Weighted clusters for the transverse-field Ising ferromagnet on the stacked honeycomb lattice, J = (−1, −0.3), h = 1.5

Spins 1/2 with Pauli matrices X, Y, Z sit on the infinite stacked honeycomb lattice (identical layers directly above each other). Its 3D cell has two sites (A1, A2), and A2(−1,0,0) is A2 shifted by (−1,0,0) cells. Each cell's five bonds form two symmetry classes:
class 1, J₁ = −1: A1–A2, A1–A2(−1,0,0), A1–A2(0,−1,0) (in a layer, making sheets)
class 2, J₂ = −0.3: A1–A1(0,0,1), A2–A2(0,0,1) (between layers, making chains)
H = Σ J ZᵢZⱼ − h Σ Xᵢ counts each bond once, with h = 1.5. Bound the ground-state energy per site, e.

Bounds are rounded outwards (lower ones down, upper ones up), and a tiny safety margin can shift even round values. Gaps and percentages come from the printed numbers.

Let z₁, z₂ be the means of ⟨ZZ⟩ over each class and x that of ⟨X⟩ over the sites. Then e = −1.5 z₁ − 0.3 z₂ − 1.5 x. A site's X term anticommutes with its half of its bonds, of norm 1.8. Their squares add, so e ≥ −√(1.5² + 1.8²) ≥ −2.3431.

Any state bounds e from above. These repeat a unit along the given cell vectors, perhaps with commuting or disjoint gates on top, so that interval arithmetic can evaluate them on the infinite lattice.
optimized unit | repeated by | e ≤
two unentangled spins | (1,0,0) (0,1,0) (0,0,1) | −2.1125 + 10⁻⁶
two spins with 5 commuting gates exp(−iθSᶻSᶻ), one a bond, in local axes | (1,0,0) (0,1,0) (0,0,1) | −2.1170
one 14-site cluster | (1,0,1) (1,−1,−2) (0,2,−1) | −2.1158
one 10-site cluster joined by two 4-site and one 2-site gate | (1,0,1) (1,−1,−2) (0,1,−2) | −2.1169

For Anderson's cluster bound, spread one cell's total couplings, −3 for z₁, −0.6 for z₂ and −3 for x, over the matching terms in a cluster, to make an operator W. Averaged over its symmetry copies, ⟨W⟩ = 2e in the ground state, so e ≥ λ/2 for its lowest eigenvalue λ. The weights can be tuned, and other terms added with weights that cancel over equivalent places, since neither changes that average. These are six of 42 clusters tried with tuned weights, each the best trade-off of bound and simplicity in its size range, except V, picked as a weaker contrast:
I, A1 with four of its five neighbours: A1, A2(−1,0,0), A2(0,−1,0), A1(0,0,1), A1(0,0,−1)
II, A1 with its five neighbours: A1, A1(0,0,1), A1(0,0,−1), A2, A2(−1,0,0), A2(0,−1,0)
III, a class-2 bond with six of its eight neighbours: A1, A1(0,0,1), A2, A2(−1,0,0), A2(0,−1,0), A2(0,0,1), A2(−1,0,1), A2(0,−1,1)
IV, a class-1 bond with its eight neighbours: A1, A2, A1(0,0,1), A1(0,0,−1), A2(0,0,1), A2(0,0,−1), A1(1,0,0), A1(0,1,0), A2(−1,0,0), A2(0,−1,0)
V, A1 with two of its five neighbours and eight further sites: A1, A1(0,0,1), A1(0,0,−1), A1(0,0,2), A1(0,0,−2), A2(0,0,2), A2(0,0,−2), A2(−1,0,2), A2(−1,0,−2), A2(0,−1,2), A2(0,−1,−2)
VI, a class-1 bond with its eight neighbours and four further sites: A1, A2, A1(0,0,1), A1(0,0,−1), A2(0,0,1), A2(0,0,−1), A1(1,0,0), A1(0,1,0), A2(−1,0,0), A2(0,−1,0), A1(−1,0,0), A1(0,−1,0), A2(1,0,0), A2(0,1,0)

The table has certified lower bounds on e, with the number of free weights in brackets. The gap is from a row's best bound to the best trial state's energy, relative to that energy's magnitude, 2.1170.
cluster | sites | bonds by class | equal weights | tuned weights | added pair terms | added three-site terms | gap | seconds
I | 5 | 2+2 | −2.3508 | −2.1496 (2) | none free | none free | 1.5% | 0.1
II | 6 | 3+2 | −2.2998 | −2.1307 (2) | none free | none free | 0.65% | 0.4
III | 8 | 6+4 | −2.1679 | −2.1244 (2) | −2.1230 (4) | −2.1228 (11) | 0.27% | 0.7
IV | 10 | 7+4 | −2.1935 | −2.1211 (4) | −2.1187 (14) | −2.1185 (56) | 0.071% | 9
V | 11 | 6+4 | −2.2367 | −2.1304 (4) | −2.1284 (12) | −2.1274 (33) | 0.49% | 2
VI | 14 | 11+4 | −2.1878 | −2.1198 (6) | −2.1180 (33) | not run | 0.047% | 62
On VI, tuned weights close 96% of the gap from −2.1878 and added pair terms 2.5%. The 10 sites of IV beat the 11 of V by 0.0089.

Number the sites of III from 1 to 8. Each row's terms share its weight evenly.
for | terms | equal weight | mean in a ground state of that W | tuned weight
z₁ | 1–3, 1–4, 1–5, 2–6, 2–7, 2–8 | −3 | 0.795 | −3
z₂ | 1–2 | −0.15 | 0.866 | −0.7
z₂ | 3–6, 4–7, 5–8 | −0.45 | 0.685 | 0.1
x | 1, 2 | −0.75 | 0.323 | −1.8
x | 3, 4, 5, 6, 7, 8 | −2.25 | 0.565 | −1.2
Equal weights let x be 0.323 on site 1 but 0.565 on the equivalent site 3. Tuning gives these two terms the weights −0.90 and −0.20, and both means become 0.456 in a mixture of the tuned W's lowest states. With these rounded weights, interval Cholesky factorization proves W ≥ −4.2504, so e ≥ −2.1252. The table's −2.1244 comes from a separate certificate, with the weights tuned to seven decimals.

That optimum still tells apart operators that the lattice makes equivalent. Added terms equalize the set below, the best of up to four tried, using one of the two further free weights.
added terms | mean beforehand | weight
Y₁Y₂ | −0.048 | −0.14
Y₃Y₆, Y₄Y₇, Y₅Y₈ | −0.014 | 0.14
The five earlier weights are now −3, −1.11, 0.51, −2.24, −0.76. With this rounding, W ≥ −4.2461, so e ≥ −2.1231, a gain of 0.0021. The table's −2.1230 comes from a separate certificate, with all four free weights tuned to seven decimals.

The best lower bound is the table's entry for VI with added pair terms, whose certificate isn't printed. So −2.1180 ≤ e ≤ −2.1170. Quantum Monte Carlo on 864 sites at temperature 1/10 gives an uncertified −2.1178 ± 0.0007.

Retuning cluster IV, without added terms, at other values of h gives these bounds, beside its uncertified means:
h | e ≥ | z₁ | z₂ | x
0 | −1.8001 | 1.00 | 1.00 | 0.00
0.5 | −1.8349 | 0.98 | 0.98 | 0.14
1 | −1.9404 | 0.92 | 0.92 | 0.28
2 | −2.3894 | 0.63 | 0.59 | 0.64
2.5 | −2.7554 | 0.41 | 0.34 | 0.81
3.5 | −3.6483 | 0.21 | 0.13 | 0.94
Used as a trial state at another h, the original ground state has energy e + (−x)(h − 1.5), which can't be below that row's bound. Since e ≤ −2.1170, h = 2 gives x ≤ (−2.3894 + 2.1170)/(−0.5) ≤ 0.545 and h = 1 gives x ≥ (−1.9404 + 2.1170)/0.5 ≥ 0.353.